An infinite flat honeycomb sheet of SnGe, with a cell of 8.2 bohr and model ions

The sheet has two axes of 8.2 bohr at 120°, and each cell holds Sn at (1/3, 2/3, 0) and Ge at (2/3, 1/3, 0), given as two fractions of those axes and a height z in bohr. The atoms are clamped model ions, with Z = 4, r_c = 1.1 for Sn, and Z = 4, r_c = 0.95 for Ge. They repel as point charges, and attract an electron by −Z[erf(2r/r_c + 2) + erf(2r/r_c − 2)]/2r. Electrons, N = 8 per cell, move in all of three-dimensional space with kinetic energy p²/2 and repulsion 1/r (atomic units). Bound the ground-state energy per cell, e, in the limit of large periodic supercells.

Bounds are rounded outwards (lower ones down, upper ones up). Gaps and percentages come from the printed numbers.

From below. Replace the repulsion by erf(r/s)/r with s = 1.9, which is smaller and has a positive Fourier transform. Its energy then lies above its tangent at any reference charge (Onsager). Neutralize each ion by Gaussian clouds ∝ exp(−r²/w²), with the charges Sn 2.2 (w = 2.3) + 1.8 (w = 2.4); Ge 2.3 (w = 2) + 1.7 (w = 1.9). The electrons become independent, and a cloud of charge q adds q erf(r/√(w² + s²))/r to its ion's potential, which makes it short-ranged:

r | 0.6 | 1 | 2 | 4 | 5
Sn | 0.81 | −0.15 | −0.68 | −0.061 | −0.015
Ge | 0.64 | −0.65 | −0.60 | −0.038 | −0.0077

The constants per cell are −N/(s√π) = −2.376 for the electrons' self-energy, −5.050 for the clouds', and 0.654 from the leftover repulsions Σqq′ erfc(d/√(w² + w′² + s²))/d between sites at distance d. They come from these pairs, at unrounded d:

pair | d | number per cell | energy
Sn–Ge | 4.734 | 3 | 0.636
Sn–Sn | 8.200 | 3 | 0.014
Ge–Ge | 8.200 | 3 | 0.003
Sn–Ge | 9.469 | 3 | 0.001
others | – | – | 7×10⁻⁶

Neumann walls can only lower the levels, so cut space at a centred slab of thickness 12. Outside it the potential exceeds −0.0046, so nothing there lies below the Fermi level, −0.0830. Each screened ion's potential is negative from the walls on, so adding its mirror images lowers the potential inside and makes it periodic. Those bands are certified with 1646 cosine and plane waves, where a Schur complement for the others costs 0.0010, and on 100 k-points, where concavity in k costs 0.010. With both allowances they sum to at least −2.207, and the occupied ones, with all but the farthest waves' part of that complement, are:

band | parity | near k = 0 | sampled range | electrons | energy
1 | even in z | −0.496 | −0.496 to −0.437 | 2 | −0.923
2 | even in z | −0.162 | −0.364 to −0.162 | 2 | −0.634
3 | even in z | −0.162 | −0.237 to −0.162 | 2 | −0.404
4 | even in z | −0.161 | −0.161 to 0.040 | 0.14 | −0.017
5 | odd in z | −0.157 | −0.157 to −0.077 | 1.86 | −0.218
The energies total −2.196. Concavity, the farthest waves and rounding take off another 0.011.

From above. Take Bloch orbitals that vanish on the walls (1525 waves, periodic parts frozen around each of 25 k-points). Confining the electric field to the slab can only raise its energy (Thomson), which bounds the electrostatics by an Ewald sum over mirror images, whose cores only repel. The freezing damps exchange at separation r by no more than a factor 1 − (r/19)², and what lies beyond is negative and dropped.

trial state | kinetic | ions and Hartree ≤ | exchange ≤ | e ≤ | time
unpolarized | 2.470 | −7.768 | −1.824 | −7.12 | 6 s

The lower bound depends on the clouds as follows, each with its own s. The sums list the three constants in the order above, and gaps are relative to the trial state's exchange energy.

clouds | s | constants + bands | e ≥ | gap to −7.12, over 1.824 | time
points (w = 0) | 2.7 | −1.672 − 6.687 + 0.134 − 1.646 | −9.88 | 151% | 3 s
Sn 4 (w = 2.3); Ge 4 (w = 2) | 1.9 | −2.376 − 5.046 + 0.649 − 2.207 | −8.98 | 102% | 3 s
Sn 2.2 (w = 2.3) + 1.8 (w = 2.4); Ge 2.3 (w = 2) + 1.7 (w = 1.9) | 1.9 | −2.376 − 5.050 + 0.654 − 2.207 | −8.98 | 102% | 3 s

At fixed clouds, s trades two losses, measured here in the best trial state: the dropped repulsion erfc(r/s)/r, mirror images included, and the energy of the density's fluctuations about its mean.

s | dropped repulsion | fluctuations | constants + bands | e ≥
0.85 | 0.150 | 3.62 | −5.310 − 5.755 + 0.357 − 0.530 | −11.24
1.3 | 0.357 | 1.91 | −3.472 − 5.486 + 0.452 − 1.003 | −9.51
1.9 | 0.775 | 1.01 | −2.376 − 5.050 + 0.654 − 2.207 | −8.98
2.4 | 1.23 | 0.661 | −1.881 − 4.669 + 0.899 − 3.493 | −9.15
2.8 | 1.66 | 0.495 | −1.612 − 4.372 + 1.146 − 4.637 | −9.48

The walls can also be moved in. The spreads are the electrons' uncertified rms z.

slab | potential outside ≥ | e ≥ (Neumann) | spread | e ≤ (Dirichlet) | spread
7 | −0.20 | −9.24 | some at the floor | −6.80 | 1.27
10 | −0.024 | −9.00 | 1.58 | −7.09 | 1.51
12 | −0.0046 | −8.98 | 1.57 | −7.12 | 1.57

So −8.98 ≤ e ≤ −7.12, a gap of 0.233 per electron. Per cell it is 102% of the trial exchange energy and 26% of the upper bound's size. Narrowing the slab to 7 costs 0.26 below and 0.32 above, and there the proved floor outside, which is not sharp, limits the Fermi level. At s = 1.9 the two losses make up 41.7% and 54.3% of the gap, and the band sum's allowances 0.6%, which leaves 3.4% for the rest.